Delsarte–Yudin and Cohn–Woo three-point bounds for 36 particles on the sphere S⁷ with the Gaussian core exp(−4r²)

N = 36 classical particles lie on the unit sphere in ℝ⁸, and r is the chord between two. The energy E sums exp(−4r²) over all 630 pairs, and E₀ is its minimum.

Bounds are rounded outwards (lower ones down, upper ones up). The percentages that pairs and triples leave or close come from the printed bounds.

With t = x·y = 1 − r²/2, a pair has f(t) = exp(8t − 8). The zonal polynomials of S⁷ are P₁ = t, P₂ = (8t² − 1)/7, P₃ = (10t³ − 3t)/7, P₄ = (40t⁴ − 20t² + 1)/21, … By the addition theorem, each structure factor S_k = 1 + (1/18) Σ_pairs P_k(t) is a sum of squares. For h = Σ c_k P_k,
E = 648 c₀ − 18 h(1) + Σ_pairs (f − h) + 18 Σ_(k≥1) c_k S_k,
so E₀ ≥ 648 c₀ − 18 h(1) if h ≤ f and c₁, c₂, … ≥ 0.

Where should h touch f? The uniform moments are ⟨t^j⟩ = 0, 1/8, 0, 3/80, … If S₁ to S_m vanished, a particle's 35 partners would have Σ t^j = 36⟨t^j⟩ − 1 = −1, 7/2, −1, 7/20, … up to j = m. Rule m, the Gauss or Radau quadrature for these sums, puts w partners at each root t of a polynomial. As f's derivatives are nonnegative, its Hermite interpolant there is an h ≤ f. Each has c_k ≥ 0, and proves E₀ ≥ 18 Σ w f. The last column is the rule's own 1 + Σ w P_(m+1)(t), which no real configuration can make negative. All entries are calculated from the unrounded t and w.
m | polynomial | t (w) | f(t) | lower bound | S_(m+1)
1 | 35t + 1 | −1/35 (35) | 0.0002669 | 0.168 | −4.0
2 | (t + 1)(68t − 5) | −1 (3.33), 0.074 (31.67) | 1.125×10⁻⁷, 0.0006041 | 0.344 | −3.3
3 | 54t² + 14t − 5 | −0.460 (12.15), 0.201 (22.85) | 8.436×10⁻⁶, 0.001677 | 0.6913 | 0.44
At m = 4 the rule needs w = −0.67 at t = −1. Rule 3 has S₅ = 2.0, S₆ = 1.3, S₇ = 0.38, S₈ = 0.92, S₉ = 1.2, and nothing negative up to k = 16, so by duality those degrees add nothing.

For an explicit h of degree 3, round the nodes to −0.5, −0.5, 0.2, 0.2 (doubled where h is tangent). Calculated unrounded and shown to 7 decimals, f's divided differences are
order 0: 0.0000061, 0.0000061, 0.0016616, 0.0016616
order 1: 0.0000492, 0.0023649, 0.0132925
order 2: 0.0033082, 0.0156108
order 3: 0.0175752
h = 0.0000061 + 0.0000492(t + 0.5) + 0.0033082(t + 0.5)² + 0.0175752(t + 0.5)²(t − 0.2)
= −0.000021 + 0.0042361t + 0.0173684t² + 0.0175752t³
= 0.00215 + 0.0095087 P₁ + 0.0151973 P₂ + 0.0123027 P₃.
Here f − h = (t + 0.5)²(t − 0.2)² f⁽⁴⁾(ξ)/24 ≥ 0, h(1) = 0.0391587 and E₀ ≥ 0.688.

Could real particles follow rule 3? Call its shells A, B. The polynomials ℓ_a = Σ ℓ_ak P_k that are 1 on shell a and 0 on the others are 0.304 − 1.5117 P₁, 0.696 + 1.5117 P₁. Sums of their products would be uniform averages, so a pair in shell c, at t, would carry 36 Σ ℓ_ak ℓ_bk P_k(t)/n_k − ℓ_a(1)δ_bc − ℓ_b(1)δ_ac triangles with the other sides a and b, where n_k = 1, 8 counts harmonics. The table uses the unrounded t and ℓ.
ab on c | Gram determinant | count
AA on A | 0.169 | 1.009
AB on A | 0.621 | 10.144
BB on A | 0.67 | 12.703
AA on B | 0.621 | 5.396
AB on B | 0.67 | 6.757
BB on B | 0.895 | 15.09
The counts aren't all integers. About one particle, each of its B partners would see others at azimuthal cosines −0.522 (×6.757), 0.167 (×15.09), so (from the unrounded values) their structure factors on S⁶ would start 0, 0, 0.17, 0.88, 1.95, 0.97.

For three distinct particles x, y, z let u = x·y, v = x·z, p = y·z − uv and q = (1 − u²)(1 − v²). The zonal polynomials of the azimuths about x become Q₀ = 1, Q₁ = p, Q₂ = (7p² − q)/6, Q₃ = (3p³ − pq)/2, Q₄ = (33p⁴ − 18p²q + q²)/16, Q₅ = (143p⁵ − 110p³q + 15pq²)/48, … Averaged over triples, M_k[i, j] = 34⟨u^i v^j Q_k⟩ + ⟨u^(i+j) (1 − u²)^k⟩ is positive semidefinite, by the same addition theorem, and the Gram determinant requires q ≥ p². A semidefinite program adds this up to total degree D, and interval arithmetic verifies its bound.
D | moments | nearest shells t (w) with w > 0.06, uncertified | lower bound | seconds
6 | 22 | −0.46 (12.2), 0.2 (22.8) | no gain | 0.2
8 | 40 | −0.46 (12.2), 0.2 (22.8) | no gain | 0.2
10 | 66 | −0.46 (12.2), 0.2 (22.8) | no gain | 0.5
12 | 101 | −0.46 (12.2), 0.2 (22.8) | no gain | 1.6

The best of 1000 numerical descents has, numerically, 4 kinds of site (20 + 10 + 4 + 2), with t from −0.658 to 0.319. Its verified energy gives 0.6913 ≤ E₀ ≤ 0.7525. Pairs alone leave 8.1% of the upper bound. Triples close 0% of that at D = 6, 0% at D = 8, 0% at D = 10 and 0% at D = 12, leaving 8.1%.